A strict-correlation bound on the ground state of seven electrons hopping on 7 sites of a simple cubic lattice

A finite lattice model has seven spin-½ electrons, at most two per site. The sites are A (0,0,0), B (1,0,0), C (1,1,0), D (1,0,1), E (1,1,1), F (2,1,1), G (1,1,2). The softened Coulomb pair energy 120/√(r² + 1) is rounded to w = 85, 69, 60, 54, 49, 45 at squared distances r² = 1, 2, 3, 4, 5, 6. A pair on one site has w = 120. A trap 17r² around E gives the rounded site energies v = A 51, B 34, C 17, D 17, E 0, F 17, G 17. With n_i counting the particles on site i, the Hamiltonian is Ĥ = T + Σ v_i n_i + W, where W is the total repulsion and T hops with amplitude −t = −20 along the bonds AB, BC, BD, CE, DE, EF, EG. E₀ is its lowest eigenvalue.

Bounds are rounded outwards (lower ones down, upper ones up). Gaps come from the printed numbers.

The pair energies are
    A   B   C   D   E   F   G
A 120  85  69  69  60  45  45
B     120  85  85  69  60  49
C         120  69  85  69  54
D             120  85  69  69
E                 120  85  85
F                     120  69
G                         120

Upper bounds. Without hopping, the best configuration (list of occupied sites) is AACDFGG, with repulsion 1377 and site energy 187, so E₀ ≤ 1564. A trial vector from diagonalizing 1225 states of least |S_z| gives E₀ ≤ 1473.12, with ⟨n⟩ = A 1.35, B 0.73, C 0.89, D 0.34, E 0.52, F 1.30, G 1.87. Gaps are relative to the 90.88 that hopping gains.

Lower bounds. For any potential u, Ĥ = (T + Σ (v_i + u_i) n_i) + (W − Σ u_i n_i). The first part describes free fermions, and is at least the sum of its lowest filled levels, which are rounded down here. The second is classical, and is at least its minimum over the 393 configurations.
1. Take u = 0. The filled levels sum to −2·35.32 + 2·0.91 + 2·17.00 + 17.00 = −17.82. The classical minimum is 1376, at AABCFGG. So E₀ ≥ 1358.18 (gap 126%).
2. Take u = −v, which leaves bare hopping. The filled levels sum to −2·47.17 − 2·23.99 + 2·0.00 + 0.00 = −142.32. The classical minimum is 1377 + 187 = 1564, at AACDFGG. So E₀ ≥ 1421.68 (gap 57%).
3. Take the mean field of the trial occupations, Σ_{j≠i} w_ij ⟨n_j⟩ + 60⟨n_i⟩, rounded and shifted: u = (0, 67, 65, 98, 135, 39, 12). The filled levels sum to 2·24.25 + 2·41.37 + 2·51.15 + 68.08 = 301.62. The classical minimum is 1460 − 416 = 1044, at ABCDEFG. So E₀ ≥ 1345.62 (gap 140%).
4. Maximize over u, which is Kohn–Sham theory with the strictly correlated functional, and round: u = (0, 24, 33, 40, 79, 36, 17). The filled levels sum to 2·11.41 + 2·27.37 + 2·44.04 + 51.34 = 216.98. The classical minimum is 1435 − 205 = 1230, at AACDEFG (tied with AACDFFG, ABCDFGG and ABCEFGG). So E₀ ≥ 1446.98 (gap 29%).

Before u is rounded, mixtures of the free ground states and of the classical minima share one density, A 1.13, B 0.87, C 1.00, D 0.39, E 0.61, F 1.13, G 1.87 (uncertified). The determinant of the filled levels is itself a trial state, with energy at most 1488.1. The gap of 26.14 has two sources: the trial vector lies 7.57 above step 4's sum of levels and 18.57 above its classical minimum. Eight of the vector's likeliest configurations are
configuration | repulsion W | Σu | W − Σu above its minimum | probability
ABCEFGG | 1436 | 206 | 0 | 0.112
ABCFFGG | 1399 | 163 | 6 | 0.105
ABCDFGG | 1397 | 167 | 0 | 0.077
AACDFGG | 1377 | 143 | 4 | 0.072
AACEFGG | 1423 | 182 | 11 | 0.067
AACFFGG | 1380 | 139 | 11 | 0.052
AABCFGG | 1376 | 127 | 19 | 0.032
AACCFGG | 1398 | 136 | 32 | 0.026

Changing the hopping, with u optimized anew and each gap relative to that hopping's gain:
t | E₀ ≥, with u = 0 | E₀ ≥, best u | E₀ ≤ | gap
2 | 1458.6 | 1558.35 | 1561.46 | 122%
5 | 1448.1 | 1543.50 | 1552.80 | 83%
15 | 1390.9 | 1480.56 | 1503.24 | 37%
20 | 1358.1 | 1446.98 | 1473.12 | 29%
50 | 1151.0 | 1238.82 | 1273.57 | 12%
200 | 87.5 | 174.84 | 216.77 | 3.1%